How low can the lattice energy of rigid-ion Cs₄I₂O be, over all crystal structures?

Ions are modelled as classical hard spheres with central point charges: Cs⁺ of radius 1.7 Å, I⁻ of radius 2.2 Å and O²⁻ of radius 1.4 Å. Two ions that don't overlap have the energy Z_i Z_j/r, with r in Å, so the unit is e²/(4πε₀ Å), about 14.4 eV. The radii only define a model, which needn't reproduce a real compound. Bound E₀, the infimum of the Ewald energy per formula unit over all periodic arrangements with the composition Cs₄I₂O, at any density and with any cell.

Bounds are rounded outwards (lower ones down, upper ones up), and the separate crystals' energies up. Gaps come from the printed bounds, as does the final percentage saved, which is rounded up.

Onsager spreads each charge over its ion's surface. By Newton's theorem no pair energy changes, and the total with the self-energies Z²/(2R) is a nonnegative field energy. So E₀ ≥ −(4/1.7 + 2/2.2 + 4/1.4)/2 ≈ −(2.3529 + 0.9091 + 2.8571)/2 ≥ −3.060. Shells of like sign may overlap, since that only lowers their repulsion. So the cations' shells can grow by δ if the anions' shrink by δ. The best δ solves 4/(1.7 + δ)² = 2/(2.2 − δ)² + 4/(1.4 − δ)², and δ = −0.23 gives E₀ ≥ −(4/1.47 + 2/2.43 + 4/1.63)/2 ≈ −(2.7211 + 0.823 + 2.454)/2 ≥ −3.000.

The contact distances are Cs–Cs 3.4, Cs–I 3.9, Cs–O 3.1, I–I 4.4, I–O 3.6, O–O 2.8, and the radius ratios are 0.77 and 1.21. Each structure type (or its antitype) below has its free parameters tuned within a range and is shrunk until ions touch. Only the nearest shells are listed.
type | I around Cs | O around Cs | touching, to 0.5% | volume (Å³) | E, at most
K₂NiF₄ (c/a = 3.09) | 0.5 at 3.90, 2 at 4.02 | 1.5 at 3.10, 4 at 6.93 | Cs–I, Cs–O | 368 | −2.428
spinel | 3 at 3.90, 3 at 6.51 | 1 at 3.10, 3 at 6.26 | Cs–I, Cs–O | 436 | −2.332
The first is I4/mmm with a = 6.200 and c/a = 3.087, I at (0, 0, 0.366), O at (0, 0, 0), Cs at (0, 1/2, 0) and (0, 0, 0.162). Separate crystals, 2 CsI (CsCl type, −0.4519 each) + Cs₂O (fluorite type, −1.6254), give −2.529, which is lower.
The K₂NiF₄ type lies 0.572 above the better smearing bound. No shells overlap in it, so all of that is field energy.

More generally, replace each pair energy by a smooth h_ij(r) that is no larger beyond contact. If the matrix of Fourier transforms ĥ_ij(k) is positive semidefinite, the sum of h over all pairs and self-pairs is a sum of squares over k, so E₀ ≥ −[4h_CsCs(0) + 2h_II(0) + h_OO(0)]/2. A semidefinite program takes h_ij as a Gaussian-smoothed pair energy plus a polynomial in r² times a Gaussian, and interval arithmetic verifies it. Its dual is the relaxed optimum, a set of neighbour shells (uncertified, and counted only above 0.02 neighbours) that no crystal need have. Gaps are relative to the best lattice energy found.
method | I touching Cs | O touching Cs | h_CsCs(0), h_II(0), h_OO(0) | lower bound | gap | seconds (per Gaussian width)
ionic radii | – | – | 0.588, 0.455, 2.857 | −3.060 | 21% | –
shifted radii | – | – | 0.6803, 0.4115, 2.4540 | −3.000 | 19% | –
degree 3 | 3.42 | 3.8 | 0.6082, 0.4020, 2.2742 | −2.756 | 9.0% | 1.4
degree 7 | 2.51 | 3.35 | 0.6015, 0.3764, 2.2152 | −2.687 | 6.2% | 1.8
degree 15 | 2.47 | 3.3 | 0.601, 0.374, 2.209 | −2.681 | 6.0% | 4.1
degree 23 | 2.47 | 3.3 | 0.601, 0.374, 2.209 | −2.681 | 6.0% | 7.3
So −2.681 ≤ E₀ ≤ −2.529.

nearest shells | relaxed optimum | K₂NiF₄ type
Cs around Cs | 9.61 at 3.86, 15.4 at 5.83 | 6 at 4.38, 2 at 5.53
I around Cs | 2.47 at 3.90, 6.64 at 6.93 | 0.5 at 3.90, 2 at 4.02
O around Cs | 3.3 at 3.10, 9.5 at 6.00 | 1.5 at 3.10, 4 at 6.93
I around I | 9.39 at 9.60, 2.12 at 12.52 | 1 at 5.13, 8 at 6.20–6.24
O around I | 3.86 at 5.14, 3.03 at 7.00 | 4 at 5.08, 1 at 7.01
O around O | 8.53 at 4.20, 8.46 at 6.08 | 4 at 6.20, 4 at 8.77
Without the hard cores between like charges, the gap grows by less than a hundredth of itself.

So forming Cs₄I₂O from the separate crystals above can save at most 6.1% of their lattice energy.